The 2pπ level of Be³⁺ beside an antiproton at R = 2 bohr

An electron in ℝ³ has H = −½Δ − 4/r_A + 1/r_B in atomic units, with A and B fixed 2 apart. In ξ = (r_A+r_B)/2 and η = (r_B−r_A)/2, 2pπ has axial angular momentum m = 1, no node in ξ and no node in η. We enclose the 2pπ eigenvalue E.

Bounds are rounded outwards (lower ones down, upper ones up). Gaps and percentages come from the printed numbers, unless stated otherwise.

At R = 0 the level is the 2p state of charge 3, at −9/8. At large R, 2pπ becomes A's n = 2 parabolic state with n₁ = 0, n₂ = 0, at −2. The multipole series −2 + 1/R − 3/(8R³) estimates −1.5469, without proof.

With E = −(1/2)p², 2r_Ar_B(H−E) splits into
X = −∂(ξ²−1)∂ + 1/(ξ²−1) + p²(ξ²−1) − 6ξ on ξ > 1 and Y = −∂(1−η²)∂ + 1/(1−η²) + p²(1−η²) − 10η on |η| < 1.
Let α be X's lowest eigenvalue, and β Y's lowest. Both grow with p, and they cancel at the p of 2pπ. So any p and λ with α ≥ λ ≥ −β prove E ≥ −(1/2)p², and the reverse inequalities prove the reverse.

For a lower bound take p = 1.77 and λ = −0.3, and put ν = 6/2p = 100/59 and x = 3.54(ξ−1). Expand in Laguerre functions, f = √x e^(−x/2) Σ cₖLₖ⁽¹⁾(x), whose squared norms go as the binomials C(k+1,1). X is the diagonal 7.08(k+1) − ν(ν−1) − 6, plus D†D with D = x d/dx + x/2 − 41/59, minus 1.77/(x+7.08). D†D is a sum of squares that link neighbouring k. The last term is −1/4 plus more squares, since f²x/(x+7.08) is the minimum of (f−d)² + xd²/7.08 over a second series d with coefficients dₖ. Dropping the squares that reach k ≥ 2 can only lower X + 0.3. It leaves a diagonal tail ≥ 14.1 and this form, exact in the proof and rounded here:
−0.04782c₀² + 14.06c₁² + (0.1949c₀ + 2c₁)² + 0.25(c₀ − d₀)² + 0.5(c₁ − d₁)² + 0.07062(d₀ − d₁)².
Gaussian elimination, here and below on the exact form, gives the pivots 0.321 (d₀), 0.0452 (c₀), 0.488 (d₁), 15.2 (c₁). Each negative one counts an eigenvalue under λ, and with no negative pivot, α ≥ −0.3.

On series Σ (2l+1)uₗPₗ⁽¹⁾(η) of associated Legendre functions, Y − 0.3 has the form Σ C(l+1,2)[(2l+1)(l²+l−10.3)uₗ² + 10(l+2)(uₗ−uₗ₊₁)² + 3.1329(l+2)(l+3)(uₗ−uₗ₊₂)²/(2l+3)]. Dropping the squares that reach l ≥ 7 leaves a tail ≥ 45.7 and this symmetric 6×6 band matrix:
l | diagonal | to l+1 | to l+2 | pivot
1 | 12.62 | −30 | −7.519 | 12.6
2 | 112.4 | −120 | −26.85 | 41.0
3 | 561.6 | −300 | −62.66 | 93.8
4 | 1919 | −600 | −119.6 | 279
5 | 4963 | −1050 | – | 2263
6 | 9824 | – | – | 8882
With no negative pivot, β ≥ 0.3 and E ≥ −(1/2)(1.77)² ≥ −1.567.

For an upper bound keep every square, but set the coefficients with k ≥ 2 or l ≥ 7 to zero, which can only raise α and β. At p = 1.76, λ = −0.3 and ν = 75/44, X + 0.3 gives
−0.1109c₀² + 13.86c₁² + (0.2045c₀ + 2c₁)² + 2(−0.7955c₁)² + 0.25(c₀ − d₀)² + 0.5(c₁ − d₁)² + 0.07102(d₀ − d₁)² + 0.2131d₁²,
which is about −0.088 at (d₀, c₀, d₁, c₁) = (2, 3, 0, 0), so α < −0.3. Y − 0.3 gives Σ C(l+1,2)[(2l+1)(l²+l−10.3)uₗ² + 10(l+2)(uₗ−uₗ₊₁)² + 3.0976(l+2)(l+3)(uₗ−uₗ₊₂)²/(2l+3)], which is about −1081 at (u₁, u₂, u₃, u₄, u₅, u₆) = (200, 78, 22, 5, 1, 0). So β < 0.3 and E < −1.548.

Keeping N Laguerre and L Legendre terms, and tuning p, gives these bounds on E. The spreads are the distances between the two bounds on α, and on β, at the true p.
N | L | α spread | β spread | lower | upper | gap/(−E) | time
0 | 0 | – | – | −6.24 | none | – | 5 ms
2 | 2 | 0.002 | 6 | −3.83 | −1.34 | 160% | 8 ms
2 | 4 | 0.002 | 0.3 | −1.615 | −1.552 | 4.0% | 7 ms
2 | 6 | 0.002 | 0.0008 | −1.55623 | −1.55570 | 0.034% | 6 ms
3 | 8 | 6×10⁻⁵ | 6×10⁻⁷ | −1.555779 | −1.555764 | 0.00096% | 7 ms
4 | 8 | 4×10⁻⁶ | 6×10⁻⁷ | −1.5557681 | −1.5557669 | 7.7×10⁻⁵% | 7 ms
5 | 10 | 4×10⁻⁷ | 1×10⁻¹⁰ | −1.555767231 | −1.555767140 | 5.8×10⁻⁶% | 8 ms
The first row, with no squares, solves 4p + 3/p − 9/p² = 14.25. With long cuts but one whole group of squares omitted, the bound is −3.01 without 10(1−η) (93% too low), −2.19 without p²(1−η²) (41% too low), −1.568 without the differences of the dₖ (0.79% too low) and −1.5630 without D†D (0.46% too low). The estimate −1.5469 was 0.57% too high.

Uncertified, the eigenfunctions of X and Y for 2pπ have ⟨ξ⟩ = 1.589, ⟨ξ²⟩ = 2.696, ⟨η⟩ = 0.607 and ⟨η²⟩ = 0.437. So ⟨1/r_A⟩ = (1.589 + 0.607)/(2.696 − 0.437) = 0.972, ⟨1/r_B⟩ = (1.589 − 0.607)/(2.696 − 0.437) = 0.435. Their unrounded values give ⟨−½Δ⟩ = 1.90 and, by the virial theorem, dE/dR = −0.17.

Changing B's charge at R = 2, cuts that reach a gap of 0.01% before rounding give:
Z_B | p | N | L | E
0 | 2.0 | 3 | 6 | [−2.0002, −1.9999]
−0.25 | 1.9 | 3 | 7 | [−1.8872, −1.8871]
−0.5 | 1.9 | 3 | 7 | [−1.7756, −1.7754]
−0.75 | 1.8 | 3 | 7 | [−1.6651, −1.6650]
−1 | 1.8 | 3 | 7 | [−1.5558, −1.5557]
−1.25 | 1.7 | 3 | 7 | [−1.4477, −1.4476]
−1.5 | 1.6 | 3 | 7 | [−1.3408, −1.3407]
The lowest m = 1 level is concave in Z_B, with slope −⟨1/r_B⟩, so the chords beside −1 prove 0.432 ≤ ⟨1/r_B⟩ ≤ 0.438.